Sharing the kinetic energy among the terms of the potential −4/r + 2√r + r⁶

In the continuum in three dimensions, H = −∇² + V(r) (ħ = 1, mass ½), with V(r) = −4/r + 2√r + r⁶. Bound the lowest level E for ℓ = 0, ℓ = 4 and ℓ = 6 by splitting H into three one-term problems. Errors, in brackets, are relative to the kinetic energy.

Bounds are rounded outwards (lower ones down, upper ones up), and the scaled levels ε are rounded down. Errors come from the printed numbers.

Give each term a share x of T = −∇². The lowest level of a sum is at least the sum of the lowest levels, which by scaling are 16ε/x for −4/r, 2^(4/5) x^(1/5) ε for 2√r and x^(3/4) ε for r⁶. Each ε is the level for coefficients of unit size. It depends on λ, where the centrifugal term is (λ² − ¼)/r². For −1/r, ε = −1/(1 + 2λ)². Validated node counts bound ε from below in the other cases. The best shares make ⟨T⟩ equal in the pieces' own ground states. Next, λ²/r² can have its own shares y, so that a piece's kinetic part is proportional to x(−d²/dr² − 1/(4r²)) + yλ²/r², and its own λ is λ√(y/x). The best y make the pieces agree on ⟨1/r²⟩ too. Moments are uncertified, as is a piece's slack, which is its energy in the true state minus its lowest level. Errors are measured from the middle of the true level's interval.

For ℓ = 0, λ = 0.5, and the true level has −1.8330 < E < −1.8329, ⟨T⟩ ≈ 6.27 and ⟨1/r²⟩ ≈ 11.4. With ε = −0.25, 1.83339 and 4.33859, equal shares give −12.000 + 2.562 + 1.903, or E ≥ −7.54 (91%), and ⟨T⟩ ≈ 36.0, 1.54 and 4.28. Shares 0.834, 0.064 and 0.102 give −4.796 + 1.842 + 0.783, or E ≥ −2.18 (5.5%), with ⟨T⟩ ≈ 5.75, 5.76 and 5.76, and ⟨1/r²⟩ ≈ 11.5, 8.76 and 6.54. With both kinds of share:
term | x | y | own λ | ε | level | ⟨1/r²⟩ | share of slack
−4/r | 0.719 | 0.92 | 0.56559 | −0.220173 | −4.900 | 11.3 | 44%
2√r | 0.081 | 0.0386 | 0.34516 | 1.74385 | 1.837 | 11.3 | 3%
r⁶ | 0.2 | 0.0414 | 0.22749 | 3.36568 | 1.007 | 11.3 | 53%
This sums to E ≥ −2.06 (3.6%), so y removes 35% of the error. The radial function exp(−½(r/b)²) has ⟨H⟩ ≈ 1.5/b² − 4.51352/b + 2.0741√b + 13.125b⁶. At b = 0.522 that is 5.505 − 8.647 + 1.499 + 0.266, so E ≤ −1.37 (7.4%). The radial function exp(−½(r/b)^1.4) has ⟨H⟩ ≈ 0.716131/b² − 3.31531/b + 2.48691√b + 237.017b⁶. At b = 0.337 that is 6.3057 − 9.8377 + 1.4437 + 0.3472, so E ≤ −1.741 (1.5%).

For ℓ = 4, λ = 4.5, and the true level has 23.92471 < E < 23.92472, ⟨T⟩ ≈ 19.4 and ⟨1/r²⟩ ≈ 0.746. With ε = −0.01, 3.21233 and 25.0415, equal shares give −0.480 + 4.490 + 10.985, or E ≥ 14.9 (47%), and ⟨T⟩ ≈ 1.44, 2.69 and 24.7. Shares 0.0908, 0.0283 and 0.8809 give −1.7621 + 2.7416 + 22.7696, or E ≥ 23.74 (0.95%), with ⟨T⟩ ≈ 19.4, 19.4 and 19.4, and ⟨1/r²⟩ ≈ 0.863, 0.813 and 0.736. With both kinds of share:
term | x | y | own λ | ε | level | ⟨1/r²⟩
−4/r | 0.017 | 0.107 | 11.290 | −0.00179862 | −1.69282 | 0.748
2√r | 0.013 | 0.0329 | 7.1588 | 3.78005 | 2.76128 | 0.746
r⁶ | 0.97 | 0.8601 | 4.2374 | 23.3755 | 22.84755 | 0.746
This sums to E ≥ 23.9160 (0.045%), so y removes 95% of the error. The radial function r⁴ exp(−½(r/b)^2.6) has ⟨H⟩ ≈ 10.295365/b² − 2.45759/b + 2.59026√b + 38.1914b⁶. At b = 0.729 that is 19.3725 − 3.3712 + 2.2116 + 5.7323, so E ≤ 23.946 (0.11%).

For ℓ = 6, λ = 6.5, and the true level has 38.23782 < E < 38.23783, ⟨T⟩ ≈ 29.7 and ⟨1/r²⟩ ≈ 0.584. With ε = −1/196, 3.65155 and 38.8958, equal shares give −0.24 + 5.10 + 17.06, or E ≥ 21.9 (55%), and ⟨T⟩ ≈ 0.735, 3.06 and 38.4. Shares 0.0524, 0.0195 and 0.9281 give −1.558 + 2.893 + 36.779, or E ≥ 38.11 (0.43%), with ⟨T⟩ ≈ 29.7, 29.7 and 29.7, and ⟨1/r²⟩ ≈ 0.653, 0.626 and 0.581. With both kinds of share:
term | x | y | own λ | ε | level | ⟨1/r²⟩
−4/r | 0.0085 | 0.0593 | 17.168 | −0.000800835 | −1.5074541 | 0.585
2√r | 0.0079 | 0.022 | 10.847 | 4.40238 | 2.9109647 | 0.584
r⁶ | 0.9836 | 0.9187 | 6.2819 | 37.2898 | 36.8301887 | 0.584
This sums to E ≥ 38.2336 (0.014%), so y removes 97% of the error. The radial function r⁶ exp(−½(r/b)^2.7) has ⟨H⟩ ≈ 16.24331/b² − 2.22416/b + 2.70981√b + 56.4263b⁶. At b = 0.739 that is 29.7431 − 3.0097 + 2.3295 + 9.1907, so E ≤ 38.254 (0.054%).